Ground-state bootstrap of a soft mode with two components

On the whole of ℝ², with ħ = 1, H = ½(p_x² + p_y²) + V and
  V = −(x² + y²) − 0.1(x² + y²)² + 0.5x²y² + 0.5(x² + y²)³ + 3(x³ − 3xy²).
Bound the ground energy E₀ on both sides.

Bounds, including derived ones, are rounded outwards (lower ones down, upper ones up). Widths and growth factors come from the printed numbers, and keep two significant digits.

Expanded, V = 0.5x⁶ + 1.5x⁴y² + 1.5x²y⁴ + 0.5y⁶ − 0.1x⁴ + 0.3x²y² − 0.1y⁴ + 3x³ − 9xy² − x² − y². The ground state is invariant under y → −y. The partial derivatives of V are
  V_x = 3x⁵ + 6x³y² + 3xy⁴ − 0.4x³ + 0.6xy² + 9x² − 9y² − 2x
  V_y = 3x⁴y + 6x²y³ + 3y⁵ + 0.6x²y − 0.4y³ − 18xy − 2y
Stationarity, ⟨[H, O]⟩ = 0, gives
  O = xp_x: ⟨p_x²⟩ = 3⟨x⁶⟩ + 6⟨x⁴y²⟩ + 3⟨x²y⁴⟩ − 0.4⟨x⁴⟩ + 0.6⟨x²y²⟩ + 9⟨x³⟩ − 9⟨xy²⟩ − 2⟨x²⟩
  O = yp_y: ⟨p_y²⟩ = 3⟨x⁴y²⟩ + 6⟨x²y⁴⟩ + 3⟨y⁶⟩ + 0.6⟨x²y²⟩ − 0.4⟨y⁴⟩ − 18⟨xy²⟩ − 2⟨y²⟩
  O = p_x: 3⟨x⁵⟩ + 6⟨x³y²⟩ + 3⟨xy⁴⟩ − 0.4⟨x³⟩ + 0.6⟨xy²⟩ + 9⟨x²⟩ − 9⟨y²⟩ − 2⟨x⟩ = 0
So E₀ = ⟨ε⟩, with ε = 2x⁶ + 6x⁴y² + 6x²y⁴ + 2y⁶ − 0.3x⁴ + 0.9x²y² − 0.3y⁴ + 7.5x³ − 22.5xy² − 2x² − 2y².

Every state has ⟨O†O⟩ ≥ 0, and the ground state also has ⟨O†[H, O]⟩ ≥ 0, as O cannot lower its energy. For O = ∂_x + W, with a polynomial W, these are ⟨P⟩ ≥ 0 and ⟨N⟩ ≥ 0, where
  P = xV_x + W² − W_x, N = ½V_xx − 2WV_x + 0.5|∇W|², and likewise in the other variables.

From below:
  O = ∂_x + 0.3 + 0.1x + 0.8x² − y² + 0.7x³ + 0.7xy²: P₁ = 3.49x⁶ + 6.98x⁴y² + 3.49x²y⁴ + 1.12x⁵ − 0.28x³y² − 1.4xy⁴ + 0.38x⁴ − 0.86x²y² + y⁴ + 9.58x³ − 8.78xy² − 3.61x² − 1.3y² − 1.54x − 0.01
  O = ∂_y + 0.2y − 1.9xy + 0.7x²y + 0.7y³: P₂ = 3.49x⁴y² + 6.98x²y⁴ + 3.49y⁶ − 2.66x³y² − 2.66xy⁴ + 4.49x²y² − 0.12y⁴ − 18.76xy² − 0.7x² − 4.06y² + 1.9x − 0.2
  ε − 0.5P₁ − 0.5P₂ = 0.255x⁶ + 0.765x⁴y² + 0.765x²y⁴ + 0.255y⁶ − 0.56x⁵ + 1.47x³y² + 2.03xy⁴ − 0.49x⁴ − 0.915x²y² − 0.74y⁴ + 2.71x³ − 8.73xy² + 0.155x² + 0.68y² − 0.18x + 0.105
This equals −3.9 + Σ vᵀGv, where the positive pivots of G's Gaussian elimination show that it is a sum of squares:
  v = (xy², x³, y², x², x, 1), G = [0.6152, 0.031, 0.5146, 0.1058, −0.6564, −1.085; 0.031, 0.255, 0.0816, −0.28, −0.6933, 0.3749; 0.5146, 0.0816, 0.8414, 0.1208, −0.911, −1.3315; 0.1058, −0.28, 0.1208, 0.8966, 0.9801, −1.344; −0.6564, −0.6933, −0.911, 0.9801, 2.843, −0.09; −1.085, 0.3749, −1.3315, −1.344, −0.09, 4.005], pivots ≈ 0.62, 0.25, 0.40, 0.53, 0.0034, 0.12
  v = (y³, x²y, xy, y), G = [0.255, 0.0749, 0.5004, −0.7907; 0.0749, 0.703, 0.5476, −0.8539; 0.5004, 0.5476, 1.864, −2.369; −0.7907, −0.8539, −2.369, 3.343], pivots ≈ 0.26, 0.68, 0.65, 0.0081
Hence E₀ ≥ −3.9.

From above:
  O = ∂_x + 3.5x: N₃ = −21x⁶ − 42x⁴y² − 21x²y⁴ + 10.3x⁴ + 4.8x²y² + 1.5y⁴ − 63x³ + 63xy² + 13.4x² + 0.3y² + 9x + 5.125
  O = ∂_y + 3.5y: N₄ = −21x⁴y² − 42x²y⁴ − 21y⁶ + 1.5x⁴ + 4.8x²y² + 10.3y⁴ + 126xy² + 0.3x² + 13.4y² − 9x + 5.125
  −ε − 0.12N₃ − 0.12N₄ = 0.52x⁶ + 1.56x⁴y² + 1.56x²y⁴ + 0.52y⁶ − 1.116x⁴ − 2.052x²y² − 1.116y⁴ + 0.06x³ − 0.18xy² + 0.356x² + 0.356y² − 1.23
This equals −1.7 + Σ vᵀGv:
  v = (x³, y², x², x, 1), G = [0.52, 0, 0, −0.62, 0.08; 0, 0.364, 0.174, −0.09, −0.372; 0, 0.174, 0.124, −0.05, −0.21; −0.62, −0.09, −0.05, 0.776, 0; 0.08, −0.372, −0.21, 0, 0.47], pivots ≈ 0.52, 0.36, 0.041, 0.013, 0.052
  v = (y³, x²y, y), G = [0.52, 0.78, −0.74; 0.78, 1.56, −1.2; −0.74, −1.2, 1.1], pivots ≈ 0.52, 0.39, 0.026
Hence E₀ ≤ 1.7.

Give weight 1 to x and y and weight 3 to each momentum. Both conditions, for all O up to a total weight, and stationarity, for products of two such O, form a semidefinite program in the moments. Its least and greatest ⟨H⟩ bound E₀, and its duals are checked exactly. The width between the bounds is relative to the zero-point energy, E₀ − min V ≈ 6.19.

constraints | free moments | lower | upper | width | seconds
⟨V⟩ with position moments only | 15 | −7.2215 | none | — | 0.02
weight 3, without ⟨O†[H, O]⟩ ≥ 0 | 14 | −3.52 | none | — | 0.03
weight 3 (12 operators) | 19 | −3.52 | 1.31 | 0.78 | 0.06
weight 4 (21 operators) | 34 | −1.39 | 0.23 | 0.26 | 0.1
weight 5 (33 operators) | 52 | −1.125 | −0.27 | 0.14 | 0.3
weight 6 (51 operators) | 70 | −1.0300 | −0.66 | 0.060 | 1
weight 7 (75 operators) | 97 | −1.02742 | −0.91 | 0.019 | 3
weight 8 (105 operators) | 130 | −1.0272530 | −1.0187 | 0.0014 | 12
weight 9 (145 operators) | 161 | −1.02724986 | −1.0272436 | 1.0×10⁻⁶ | 37
weight 10 (195 operators) | 205 | −1.02724980 | −1.02724977 | 4.8×10⁻⁹ | 97

Trial states give E₀ ≤ −0.932 (Hartree product) and E₀ ≤ −1.02724978 (44 oscillator states a variable). The bootstrap's upper bound passes the first at weight 8.

With constraints left out at weight 7, each bound's distance from the opposite end of the best interval, [−1.02724980, −1.02724978], grows by the factor in brackets:

restriction | lower | upper
momenta appear in no product | −1.20 (×1000) | 0.51 (×13)
no product of two momenta | −1.02810 (×5.0) | −0.67 (×3.0)
no O above weight 3 mixes variables | −1.14 (×660) | −0.03 (×8.5)
⟨O†[H, O]⟩ ≥ 0 only to weight 6, stationarity kept | −1.02774 (×2.9) | −0.77 (×2.2)
⟨O†O⟩ only to weight 6 | −1.02824 (×5.8) | −0.77 (×2.2)

The same constraints bound other means. The further columns are uncertified.

mean of | certified at weight 7 | a loose optimum at weight 3, without ⟨O†[H, O]⟩ ≥ 0 | Hartree product state
x | [−1.05, −0.29] | −0.019 | −1.28
x² | [1.04, 1.55] | 1.05 | 1.75
y² | [0.20, 0.67] | 1.05 | 0.083
x²y² | [0.17, 0.37] | 0.54 | 0.15
x⁴ | [1.8, 3.3] | 1.77 | 3.72
p_x² | [2.18, 2.40] | 1.67 | 2.51

The covariance of x² and y² is in [−0.9, 0.2], which leaves its sign open. The variance of y is at least 0.2, so the dipole sum rule makes its polarizability at least 4 × 0.2² ≥ 0.160. The harmonic approximation min V + ½Σω, with min V ≈ −7.221 and ω ≈ 6.63, 7.17, gives −0.321, which is provably too high.